One electron on the bare nuclei of CH₃F₂P (SMILES FC(F)P)

The 7 nuclei of CH₃F₂P are fixed by this idealized Z-matrix, in bohr and degrees:
F1
C2 F1 2.55
F3 C2 2.55 F1 108
P4 C2 3.4 F1 100 F3 105
H5 C2 2.05 F1 112 F3 −125
H6 P4 2.65 C2 96 F1 −50
H7 P4 2.65 C2 97 F1 45
One nonrelativistic electron in ℝ³ has H = −½Δ − Σ Zᵢ/rᵢ in atomic units. We enclose the deepest levels of this ion, CH₃F₂P⁴¹⁺.

Bounds are rounded outwards (lower ones down, upper ones up). Percentages come from the printed numbers.

Near a nucleus Z, the other 6 attract by Φ + U₁ + U₂ + …, where the multipole Uₗ has the angular mean square (Mₗrˡ)²/(2l+1), so M₁ is the field. Its 1s level should be near e = −Z²/2 − Φ. Distances are shown rounded, but all sums use them unrounded.
F1: Φ = 6/2.55 + 9/4.13 + 15/4.59 + 1/3.82 + 1/4.66 + 1/4.61 ≈ 8.495, so e ≈ −48.995. The fields, 0.92 from C2, 0.71 from P4, 0.53 from F3, 0.068 from H5 and 2 more, combine to M₁ = 2.01; M₂ = 0.483 and M₃ = 0.141.
F3: Φ = 9/4.13 + 6/2.55 + 15/4.62 + 1/3.84 + 1/4.90 + 1/6.55 ≈ 8.398, so e ≈ −48.898. The fields, 0.92 from C2, 0.70 from P4, 0.53 from F1, 0.068 from H5 and 2 more, combine to M₁ = 2.01; M₂ = 0.490 and M₃ = 0.143.
P4: Φ = 9/4.59 + 6/3.4 + 9/4.62 + 1/4.80 + 2×1/2.65 ≈ 6.637, so e ≈ −119.137. The fields, 0.52 from C2, 0.43 from F1, 0.42 from F3, 0.14 from H6 and 2 more, combine to M₁ = 1.30; M₂ = 0.223 and M₃ = 0.067.

Cutting space into disjoint balls and their exterior, with Neumann conditions, lowers every level. For a nucleus alone in a ball of radius d, the slopes of hydrogen's regular s and p solutions at Zd give floors, in units of Z²: P (d = 1) has its first two levels above −0.501×225 and −0.126×225; F (d = 1.1) has its first two levels above −0.501×81 and −0.142×81; C (d = 0.7) has no level under −0.522×36; H (d = 0.6) has no level under −2.557. In P4's ball the others attract by at most Σ Z/(distance − 1) ≈ 9/3.59 + 6/2.4 + 9/3.62 + 1/3.80 + 2×1/1.65, which rounds up to 9.0. The exterior's potential is harmonic, so it is lowest on some ball's surface. For each ball, here are that attraction, the floors under its first two levels, and the floor under the potential on its surface.
ball | others | first | second | surface
F1 | 12.4 | −53.0 | −24.0 | −20.6
C2 | 16.6 | −35.4 | – | −25.2
F3 | 12.2 | −52.8 | −23.8 | −20.4
P4 | 9.0 | −121.8 | −37.4 | −24.0
H5 (the worst H) | 13.7 | −16.3 | – | −15.4
So at most 3 levels lie under ρ = −37.4, set by P4's second level, and the ground energy is at least −121.8, against −882 for the united atom. The balls tried give no ρ a full hartree above the 1s levels of C, so those aren't enclosed.

With that count, Temple's lower bound lies about σ²/(−37.4 − e) under the energy of a trial function with variance σ². A plain 1s has σ² ≈ M₁²/Z² + 9M₂²/2Z⁴ + 45M₃²/Z⁶. The factor 1 + Σ Uₗ(1/(lZ²) + r/((l+1)Z)), over l ≤ L, cancels those multipoles and gains about 9M₁²/4Z⁴ + 15M₂²/2Z⁶ + 525M₃²/8Z⁸.
F1: σ² ≈ 2.01²/81 + 0.483²/1458 + 0.141²/11810 ≈ 0.050, and with every remainder bounded it is at most 0.050, costing 0.050/11.6 = 0.0043. Polarizing gains 0.0014 + 3.3×10⁻⁶ + 3.0×10⁻⁸, and leaves σ² ≤ 0.00024, 1.7×10⁻⁵, 1.5×10⁻⁵ for L = 1, 2, 3.
F3: σ² ≈ 2.01²/81 + 0.490²/1458 + 0.143²/11810 ≈ 0.050, and with every remainder bounded it is at most 0.050, costing 0.050/11.5 = 0.0043. Polarizing gains 0.0014 + 3.4×10⁻⁶ + 3.1×10⁻⁸, and leaves σ² ≤ 0.00025, 1.7×10⁻⁵, 1.5×10⁻⁵ for L = 1, 2, 3.
P4: σ² ≈ 1.30²/225 + 0.223²/11250 + 0.067²/253125 ≈ 0.0075, and with every remainder bounded it is at most 0.0076, costing 0.0076/81.7 = 9.3×10⁻⁵. Polarizing gains 7.5×10⁻⁵ + 3.3×10⁻⁸ + 1.1×10⁻¹⁰, and leaves σ² ≤ 5.0×10⁻⁶, 6.1×10⁻⁸, 4.1×10⁻⁸ for L = 1, 2, 3.

Lehmann's method treats the 3 functions together: if (H−λ)(H−ρ) is negative on the span of m of them, m levels lie between λ and ρ. Terms between sites are bounded by Cauchy–Schwarz. This and Ritz's upper bounds take 0.2 s of interval arithmetic. The table has each level's enclosure without polarization, its widths before rounding as L grows, and the best enclosure.
level | near | L=0 | widths at L=1, 2, 3 | best | width/Φ
1 | P4 | [−119.136851, −119.136758] | 6×10⁻⁸, 7×10⁻¹⁰, 4×10⁻¹⁰ | [−119.136833406, −119.136833405] | 2×10⁻⁸%
2 | F1 | [−48.9993, −48.9948] | 2×10⁻⁵, 1×10⁻⁶, 1×10⁻⁶ | [−48.996282, −48.996279] | 4×10⁻⁵%
3 | F3 | [−48.9028, −48.8984] | 2×10⁻⁵, 1×10⁻⁶, 1×10⁻⁶ | [−48.899799, −48.899797] | 2×10⁻⁵%

The F levels spread over at least 0.0964, from F1 up to F3. To more digits F3's e is in [−48.8984102, −48.8984101], so level 3 lies between 0.00138 and 0.00139 below it. The balls' −121.8 was 2.2% too low.